Moment hierarchy for the spin-1/2 XXZ model on the pendant-spin pyrochlore lattice, J = (1, 1), Δ = 0.5

Spins 1/2 with Pauli matrices X, Y, Z sit on the infinite pyrochlore lattice with one extra site hanging from every site. Its 3D cell has eight sites (A1 to A4, B1 to B4), and A2(0,−1,0) is A2 shifted by (0,−1,0) cells. Each cell's 16 bonds form two symmetry classes:
class 1, J₁ = 1: A1–A2, A1–A2(0,−1,0), A1–A3, A1–A3(−1,0,0), A1–A4, A1–A4(0,0,1), A2–A3, A2–A3(−1,1,0), A2–A4, A2–A4(0,1,1), A3–A4, A3–A4(1,0,1) (making a connected net)
class 2, J₂ = 1: A1–B3, A2–B2, A3–B4, A4–B1 (to the pendant sites, making dimers)
H = Σ J (XᵢXⱼ + YᵢYⱼ + Δ ZᵢZⱼ) counts each bond once, with Δ = 0.5. Bound the ground-state energy per site, e.

Bounds and proved ranges are rounded outwards (lower ends down, upper ends up). Gaps and percentages come from the printed numbers.

Let t₁, t₂ be the means of ⟨XX + YY⟩ over each class and z₁, z₂ those of ⟨ZZ⟩ over each class. Then e = 1.5 t₁ + 0.5 t₂ + 0.75 z₁ + 0.25 z₂. Averaged over spin rotations about z, a bond has ⟨XX⟩ = ⟨YY⟩ = t/2. One bond splits into blocks with ZZ = −1 and 1, with levels −2.5, 1.5, 0.5. Term by term, e ≥ −2 × 2.5 = −5.0000.

Any state bounds e from above. These repeat a unit along the given cell vectors, perhaps with commuting or disjoint gates on top, so that interval arithmetic can evaluate them on the infinite lattice.
optimized unit | repeated by | e ≤
eight unentangled spins | (1,0,0) (0,1,0) (0,0,1) | −1 + 10⁻⁶
eight spins with 16 commuting gates exp(−iθSᶻSᶻ), one a bond, in local axes | (1,0,0) (0,1,0) (0,0,1) | −1.3990
one 16-site cluster | (1,0,0) (1,−1,1) (0,1,1) | −1.4542
one 16-site cluster joined by two 4-site gates | (1,0,0) (0,1,2) (0,1,0) | −1.4918

The matrix ⟨P†Q⟩ over any list of operators is positive semidefinite in every state. A ground state averaged over symmetries keeps its energy, so entries can be equated under translations and 48 point operations, and many vanish or coincide by spin symmetries and time reversal. Optimizing over the remaining entries, or moments, is a semidefinite program, whose dual certificate is verified in interval arithmetic. Lists are centred on A1 and B1, with 1 included, and reach is the sum of an operator's sites' distances from the centre, in bonds. For example, with A1, A2, B3, A3 as sites 0 to 3, the matrix's real part includes
P \ Q | X₀ | X₁ | X₂ | iZ₀Y₂ | iZ₀Y₃
X₀ | 1 | (1/2)t₁ | (1/2)t₂ | (1/2)t₂ | (1/2)t₁
X₁ | (1/2)t₁ | 1 | ⟨X₁X₂⟩ | 0 | 0
X₂ | (1/2)t₂ | ⟨X₁X₂⟩ | 1 | −z₂ | 0
iZ₀Y₂ | (1/2)t₂ | 0 | −z₂ | 1 | ⟨X₁X₂⟩
iZ₀Y₃ | (1/2)t₁ | 0 | 0 | ⟨X₁X₂⟩ | 1

rung | operators added (how many at each centre) | moments | e ≥ | relative gap to −1.4918 | uncertified t₁, t₂, z₁, z₂ | seconds
1 | X, Y, Z to reach 1 (24+6); H's own bond strings to reach 1 (21+3) | 10 | −1.7498 | 17% | −0.43, −1.66, −0.13, −0.72 | <0.1
2 | X, Y, Z to reach 3 (294+96); H's own bond strings to reach 3 (111+21) | 334 | −1.7498 | 17% | −0.43, −1.66, −0.13, −0.72 | 0.3
3 | other Pauli strings on bonds to reach 3 (222+42) | 522 | −1.6327 | 9.4% | −0.36, −1.63, −0.12, −0.72 | 0.8
4 | products of spins two steps apart to reach 2 (351+54) | 1254 | −1.6288 | 9.2% | −0.36, −1.64, −0.12, −0.72 | 3
5 | three-spin products to reach 2 (567+0) | 2104 | −1.6259 | 9.0% | −0.36, −1.64, −0.12, −0.72 | 15
Three-spin products live on connected triples.

Starting from rung 4's −1.6288, each group of operators is either dropped or extended by one shell, and the extensions' gains were used to choose rung 5:
operators | e ≥ if dropped | next reach (how many) | moments | e ≥ if extended
X, Y, Z | −1.6466 | 4 (672+294) | 1456 | −1.6274
H's own bond strings | −1.6288 | 4 (165+39) | 1550 | −1.6288
other Pauli strings on bonds | −1.6451 | 4 (330+78) | 1591 | −1.6288
products of spins two steps apart | −1.6327 | not run | – | –
three-spin products | absent | 2 (567+0) | 2104 | −1.6259
Dropping X, Y, Z costs most, 0.0178 or 13% of that rung's gap. Of the extensions that were run, that of three-spin products gains most, 0.0029 or 2.1% of that rung's gap.

Rung 5 raises the −5.0000 found by hand to −1.6259, with a separate certificate that isn't printed. So −1.6259 ≤ e ≤ −1.4918, which is 0.4918 to 0.6259 below the unentangled state's −1. Minimizing and maximizing a mean under rung 4 and e ≤ −1.4918 bounds it too.
symmetry-averaged mean | rung 5, uncertified | best trial state | proved range
t₁ | −0.357 | −0.255 | −0.483 to −0.153
t₂ | −1.643 | −1.705 | −1.943 to −1.066
z₁ | −0.117 | −0.086 | not run
z₂ | −0.725 | −0.771 | −0.963 to −0.286
XX on A1–B1 (2 steps) | 0.152 | not run | 0.022 to 0.213
XX on A1–A2(−1,0,0) (2 steps) | 0.041 | not run | −0.126 to 0.181
XX on A1–A1(1,−1,0) (3 steps) | −0.002 | not run | −0.306 to 0.428
XX on A1–B1(−1,0,0) (3 steps) | −0.044 | not run | not run
XX on A1–B3(1,−1,0) (4 steps) | 0.006 | not run | not run

At other values of Δ, rung 4 and a state with commuting gates, its repeating unit and angles chosen afresh for each row, give these bounds, beside the rung's uncertified means:
Δ | e ≥ | e ≤ | relative gap | t₁ | t₂ | z₁ | z₂ | XX on A1–B1
−0.1 | −1.3511 | −1.1851 | 14% | −0.40 | −1.58 | −0.06 | −0.60 | 0.18
0.1 | −1.4337 | −1.2476 | 15% | −0.39 | −1.61 | −0.08 | −0.64 | 0.17
0.3 | −1.5265 | −1.3196 | 16% | −0.38 | −1.63 | −0.10 | −0.68 | 0.16
0.7 | −1.7405 | −1.4842 | 17% | −0.34 | −1.63 | −0.13 | −0.76 | 0.14
0.9 | −1.8609 | −1.5738 | 18% | −0.33 | −1.62 | −0.15 | −0.79 | 0.13
1.3 | −2.1246 | −1.8361 | 16% | −0.30 | −1.55 | −0.18 | −0.84 | 0.11